Counting the bound states of the well e^(−r) − e^(−2r)/2

In the continuum in three dimensions, H = −∇² + V(r) (ħ = 1, mass ½), with V(r) = −100(e^(−r) − e^(−2r)/2). For E = 0, −7 and −17, limit the number N(ℓ) of levels below E with angular momentum ℓ, and the total Σ(2ℓ + 1)N(ℓ).

Limits and their constants are rounded outwards to the digits shown (lower ones down, upper ones up), before being turned into whole counts. The tables' limits and the percentages come from the printed numbers.

In t = ln r, N(ℓ) counts the levels of −d²/dt² − q below −λ², where λ = ℓ + ½ and q = r²(E − V). At E = 0, q = 50r²(2 − e^(−r))e^(−r), which peaks at r ≈ 2.1. As q ≤ 50.72 ≤ 7.5², only ℓ ≤ 6 can count (Hardy). Each nodal interval needs its own share of ∫q₊^p dt, where q₊ = max(q, 0) (Bargmann for p = 1, otherwise Glaser–Martin–Grosse–Thirring):
∫q₊ dt = 87.5, times 1/2, gives N ≤ 43.75/λ
∫q₊² dt = 2650625/864 ≈ 3067.9, times 3/16, gives N ≤ 575.3/λ³
∫q₊⁴ dt ≈ 5518200, times 945/8192, gives N ≤ 636600/λ⁷
∫√q₊ dt ≈ 18.178, times 2/π, gives N ≤ 11.58, as V is monotonic (Calogero–Cohn)
Solvable wells in t, with y ∝ r^b, give both limits. Pöschl and Teller's c + Ay/(1 + y)² has ⌈(√(A + b²/4) − 2√(λ² − c))/b − ½⌉ levels. A negative count means none. Interval arithmetic proves:
(a) Aimed at ℓ = 4, y = (r/2)^(3/2) allows q ≥ −40.59 + 356y/(1 + y)², so N ≥ ⌈12.088 − 4√(λ² + 40.59)/3⌉.
(b) Aimed at ℓ = 0, y = (r/1.8)² allows q ≥ −7.65 + 208y/(1 + y)², so N ≥ ⌈6.7284 − √(λ² + 7.65)⌉.
(c) Aimed at ℓ = 4, y = (r/2)^(5/2) allows q ≤ 6.29 + 192y/(1 + y)², so N ≤ ⌈5.066 − 4√(λ² − 6.29)/5⌉ for λ² > 6.29.
(d) Aimed at ℓ = 0, y = (r/2)² allows q ≤ 208y/(1 + y)², so N ≤ ⌈6.729 − λ⌉.
The table has the three integral limits that depend on λ, which are to be rounded down, and the lettered ones, which are to be rounded up. Then come the range that all the limits prove, Calogero and Cohn's included, and the true N from a validated node count.
ℓ | p=1 | p=2 | p=4 | (a) | (b) | (c) | (d) | proved | N
0 | 87.5 | 4610 | 81500000 | 3.56 | 3.91 | none | 6.23 | 4–7 | 6
1 | 29.2 | 171 | 37300 | 3.36 | 3.58 | none | 5.23 | 4–6 | 5
2 | 17.5 | 36.9 | 1050 | 2.96 | 3.0001 | none | 4.23 | 4–5 | 4
3 | 12.5 | 13.5 | 98.95 | 2.39 | 2.26 | 3.12 | 3.23 | 3–4 | 3
4 | 9.73 | 6.32 | 17.1 | 1.68 | 1.44 | 2.08 | 2.23 | 2–3 | 2
5 | 7.96 | 3.46 | 4.19 | 0.86 | 0.57 | 1.16 | 1.23 | 1–2 | 1
6 | 6.74 | 2.10 | 1.30 | −0.05 | −0.34 | 0.27 | 0.23 | 0–1 | 1
The total, 104, is bracketed by 4 + 12 + 20 + 21 + 18 + 11 = 86 and 7 + 18 + 25 + 28 + 27 + 22 + 13 = 140. For ℓ ≤ 6, Bargmann alone allows 579, and all the integrals 276. Numerically, as λ rises from ½, N drops at λ ≈ 0.5574, 1.9175, 3.1719, 4.3583, 5.4962 and 6.5972. These have Σλ ≈ 22.0985 and Σλ³ ≈ 575.081, which are 51% and 99.96% of their Lieb–Thirring limits, 43.75 and 575.3.

At E = −7, q = r²(−7 + 100e^(−r) − 50e^(−2r)), which peaks at r ≈ 1.5 and vanishes at 2.62. As q ≤ 28.86 ≤ 5.5², only ℓ ≤ 4 can count. The integrals are about 37.533, 752.79, 441100 and 10.3674, so N ≤ 18.77/λ, 141.2/λ³, 50890/λ⁷ and 6.61.
Morse's c + A(2y − y²) has ⌈(√A − √(λ² − c))/|b| − ½⌉ levels.
(a) Aimed at ℓ = 3, y = (r/1.5)^(5/4) allows q ≥ −8.23 + 37(2y − y²), so N ≥ ⌈4.366 − 4√(λ² + 8.23)/5⌉.
(b) Aimed at ℓ = 0, y = (r/1.6)^(3/2) allows q ≥ −0.71 + 27(2y − y²), so N ≥ ⌈2.964 − 2√(λ² + 0.71)/3⌉.
(c) Aimed at ℓ = 3, y = (r/1.4)³ allows q ≤ 5.08 + 100y/(1 + y)², so N ≤ ⌈2.871 − 2√(λ² − 5.08)/3⌉ for λ² > 5.08.
(d) Aimed at ℓ = 0, y = (r/1.2)^(5/2) allows q ≤ 0.21 + 136y/(1 + y)², so N ≤ ⌈4.192 − 4√(λ² − 0.21)/5⌉.
ℓ | p=1 | p=2 | p=4 | (a) | (b) | (c) | (d) | proved | N
0 | 37.6 | 1130 | 6520000 | 2.03 | 2.31 | none | 4.04 | 3–5 | 3
1 | 12.6 | 41.9 | 2980 | 1.77 | 1.81 | none | 3.05 | 2–4 | 3
2 | 7.51 | 9.04 | 83.4 | 1.32 | 1.20 | 2.15 | 2.23 | 2–3 | 2
3 | 5.37 | 3.30 | 7.91 | 0.74 | 0.56 | 1.09 | 1.42 | 1–2 | 1
4 | 4.18 | 1.55 | 1.37 | 0.09 | −0.09 | 0.28 | 0.62 | 1 | 1
The total, 38, is bracketed by 3 + 6 + 10 + 7 + 9 = 35 and 5 + 12 + 15 + 14 + 9 = 55.

At E = −17, q = r²(−17 + 100e^(−r) − 50e^(−2r)), which peaks at r ≈ 1.0 and vanishes at 1.67. As q ≤ 13.09 ≤ 4.5², only ℓ ≤ 3 can count. The integrals are about 15.455, 138.62, 16565 and 6.4654, so N ≤ 7.728/λ, 26.00/λ³, 1911/λ⁷ and 4.12.
(a) Aimed at ℓ = 2, y = r^(5/4) allows q ≥ −6.6 + 19(2y − y²), so N ≥ ⌈2.987 − 4√(λ² + 6.6)/5⌉.
(b) Aimed at ℓ = 0, y = r^(3/2) allows q ≥ −0.96 + 12(2y − y²), so N ≥ ⌈1.809 − 2√(λ² + 0.96)/3⌉.
(c) Aimed at ℓ = 2, y = (r/0.97)⁴ allows q ≤ 4 + 40y/(1 + y)², so N ≤ ⌈1.159 − √(λ² − 4)/2⌉ for λ² > 4.
(d) Aimed at ℓ = 0, y = (r/0.92)^(5/2) allows q ≤ 0.14 + 56y/(1 + y)², so N ≤ ⌈2.535 − 4√(λ² − 0.14)/5⌉.
ℓ | p=1 | p=2 | p=4 | (a) | (b) | (c) | (d) | proved | N
0 | 15.5 | 208 | 245000 | 0.89 | 1.07 | none | 2.27 | 2–3 | 2
1 | 5.16 | 7.71 | 112 | 0.60 | 0.61 | none | 1.38 | 1–2 | 1
2 | 3.10 | 1.67 | 3.14 | 0.11 | 0.01 | 0.41 | 0.56 | 1 | 1
3 | 2.21 | 0.61 | 0.30 | −0.49 | −0.62 | −0.27 | −0.24 | 0 | 0
The total, 10, is bracketed by 2 + 3 + 5 = 10 and 3 + 6 + 5 = 14.